Young-diagram inequalities for an SU(4) strip with two sites, one triangle and one square per cell

For each n ∈ ℤ, the sites aₙ and bₙ have four states (colours), P swaps two sites, and

H = Σₙ [P(aₙ, bₙ) + P(bₙ, aₙ₊₁) + 2 [P(aₙ, aₙ₊₁) + P(bₙ, bₙ₊₂)]].

Bound the ground-state energy per cell, e, in exact rationals.

Bounds are rounded outwards (lower ones down, upper ones up), but values after ≈ are rounded to the nearest. The gap and percentages come from the printed bounds.

Averaged over n, let x = ⟨P(aₙ, bₙ) + P(bₙ, aₙ₊₁)⟩/2, y = ⟨P(aₙ, aₙ₊₁)⟩ and z = ⟨P(bₙ, bₙ₊₂)⟩, so that e = 2x + 2y + 2z. A block here is two groups of sites, with one coupling inside each and one between them. The sum P(A) of all swaps in a group equals Σ(column − row) over the boxes of its Young diagram, which has at most four rows and is written by row lengths. The swaps across are P(A; B) = P(A ∪ B) − P(A) − P(B), and α⊗β → γ gives the diagrams of A, B and A ∪ B. A block's lowest level, averaged over its images under the lattice's symmetries, is a linear inequality on the means, and a linear program combines these.

Single bonds give x ≥ −1, y ≥ −1 and z ≥ −1, so e ≥ −2 − 2 − 2 = −6. Such blocks of three or four gain nothing in x, y and z alone.

Blocks of five sites:
- P(b₁, a₃, a₄, b₅; b₃) is least for [211]⊗[1] → [2111], at −5 + 2 = −3, so x + z ≥ −3/2 (the last optimum had −2).
Then e = 2(x + z) + 2y ≥ −3 − 2 = −5. An optimal point is x = −1/2, y = −1, z = −1. Such blocks of six gain nothing in x, y and z alone.

Bring in the uncoupled p = ⟨P(aₙ, aₙ₊₂)⟩, which must cancel in the end:
- P(a₁, b₁, b₂, a₃, a₄; a₂) is least for [221]⊗[1] → [2211], at −5 + 2 = −3, tied with [311]⊗[1] → [3111], so 2x + 2y + p ≥ −3.
- 2P(a₁, a₃; a₂) − P(a₁, a₃) is least for [11]⊗[1] → [111], at 2(−3 + 1) − (−1) = −3, tied with [2]⊗[1] → [21], so 4y − p ≥ −3.
Then e = (1/3)(2x + 2y + p) + (4/3)(x + z) + (1/3)(4y − p) + (2/3)z ≥ −1 − 2 − 1 − 2/3 = −14/3 ≈ −4.6667. An optimal point is x = −1/2, y = −5/6, z = −1, p = −1/3.

Bring in the uncoupled q = ⟨P(aₙ, bₙ₊₁) + P(bₙ, aₙ₊₂)⟩/2, r = ⟨P(aₙ, bₙ₊₂) + P(bₙ, aₙ₊₃)⟩/2 and t = ⟨P(bₙ, bₙ₊₄)⟩, which must cancel in the end:
- P(a₂, a₃, b₃, b₅; b₁, a₄) is least for [211]⊗[2] → [2211], at −5 + 2 − 1 = −4, tied with [22]⊗[11] → [2211], [22]⊗[2] → [222] and [31]⊗[11] → [3111], so 2x + y + z + p + 2q + t ≥ −4.
- P(a₁, a₂, b₃, a₄; b₁, a₃) is least for [211]⊗[2] → [2211], at −5 + 2 − 1 = −4, tied with [22]⊗[11] → [2211], [22]⊗[2] → [222] and [31]⊗[11] → [3111], so 3x + 2y + z + p + r ≥ −4.
- P(a₂, b₃, a₄, b₅; b₁, a₃) is least for [211]⊗[2] → [2211], at −5 + 2 − 1 = −4, tied with [22]⊗[11] → [2211], [22]⊗[2] → [222] and [31]⊗[11] → [3111], so 2x + 2y + z + 2r + t ≥ −4.
- 3P(b₁, a₃, b₅; b₃) − P(b₁, a₃, b₅) is least for [111]⊗[1] → [1111], at 3(−6 + 3) − (−3) = −6, tied with [21]⊗[1] → [211] and [3]⊗[1] → [31], so 3x + 6z − q − r − t ≥ −6.
- 2P(a₁, b₃; b₁) − P(a₁, b₃) is least for [11]⊗[1] → [111], at 2(−3 + 1) − (−1) = −3, tied with [2]⊗[1] → [21], so 2x + 2z − r ≥ −3.
- P(b₁, b₅) is ±1, so t ≥ −1.
Then e = (18/173)(2x + y + z + p + 2q + t) + (38/173)(3x + 2y + z + p + r) + (14/173)(2x + 2y + z + 2r + t) + (36/173)(3x + 6z − q − r − t) + (30/173)(2x + 2z − r) + (56/173)(4y − p) + (4/173)t ≥ −72/173 − 152/173 − 56/173 − 216/173 − 90/173 − 168/173 − 4/173 = −758/173 ≈ −4.3815. An optimal point is x = −85/173, y = −141/173, z = −153/173, p = −45/173, q = −5/173, r = 43/173, t = −1.

All two-group blocks of up to six among nine consecutive sites (ordered a₁, b₁, a₂, …), with 12 unknowns, give e ≥ −13/3 ≈ −4.3333 from 9 inequalities, a separate certificate that is not printed. The uncoupled p, q, r and t were picked with hindsight, by trying subsets of the means in this program's certificate.

From above, take products of antisymmetrized blocks. A swap is −1 inside one, and between blocks its mean is the chance of equal colours. Periods of 1, 2, 3 and 4 cells were searched.
- Single sites, repeated every three cells: give colour 1 to a₁, b₂, colour 2 to b₁, a₃ and colour 3 to a₂, b₃. Then x = 0, y = 0 and z = 0, so e ≤ 0.
- Pairs, repeated every three cells: antisymmetrize b₁b₃ in colours {1, 2} and a₂a₃ in colours {1, 3}; give colour 4 to a₁, b₂. Then x = (4×0 + 2×1/4)/6 = 1/12, y = (2×0 − 1)/3 = −1/3 and z = (−1 + 2×0)/3 = −1/3, so e ≤ −7/6 ≈ −1.1667.
- Up to four sites, repeated every four cells: antisymmetrize a₁b₁a₂b₃ in a singlet and b₂a₃a₄b₄ in a singlet. Then x = (−4×1 + 4×1/4)/8 = −3/8, y = (−2×1 + 2×1/4)/4 = −3/8 and z = (−2×1 + 2×1/4)/4 = −3/8, so e ≤ −9/4 = −2.25.

Numerically, weighted clusters of 8 sites certify e ≥ −4.098 (2 s), and a matrix-product state of bond dimension 32 certifies e ≤ −2.645 (6 s). The gap between the rational bounds −13/3 (from all two-group blocks) and −9/4 is 2.08, about 50% of the best upper bound's depth below the infinite-temperature energy of 1.5.

The matrix-product state has x = −0.315, y = −0.572, z = −0.435, p = 0.191, q = 0.331, r = 0.224 and t = 0.220 (uncertified).

With coupling J on the y and z bonds, e = 2x + Jy + Jz. Keep to coupled pairs. Other blocks then matter too:
- P(a₁, b₁, b₂, a₃; a₂) is least for [211]⊗[1] → [2111], at −5 + 2 = −3, so x + y ≥ −3/2.
- 2P(a₁, a₂; b₁) − P(a₁, a₂) is least for [11]⊗[1] → [111], at 2(−3 + 1) − (−1) = −3, tied with [2]⊗[1] → [21], so 4x − y ≥ −3.

J | optimal x, y, z | e ≥
0 to 1 | −9/10, −3/5, −3/5 | −9/5 − (6/5)J
1 to 4 | −1/2, −1, −1 | −1 − 2J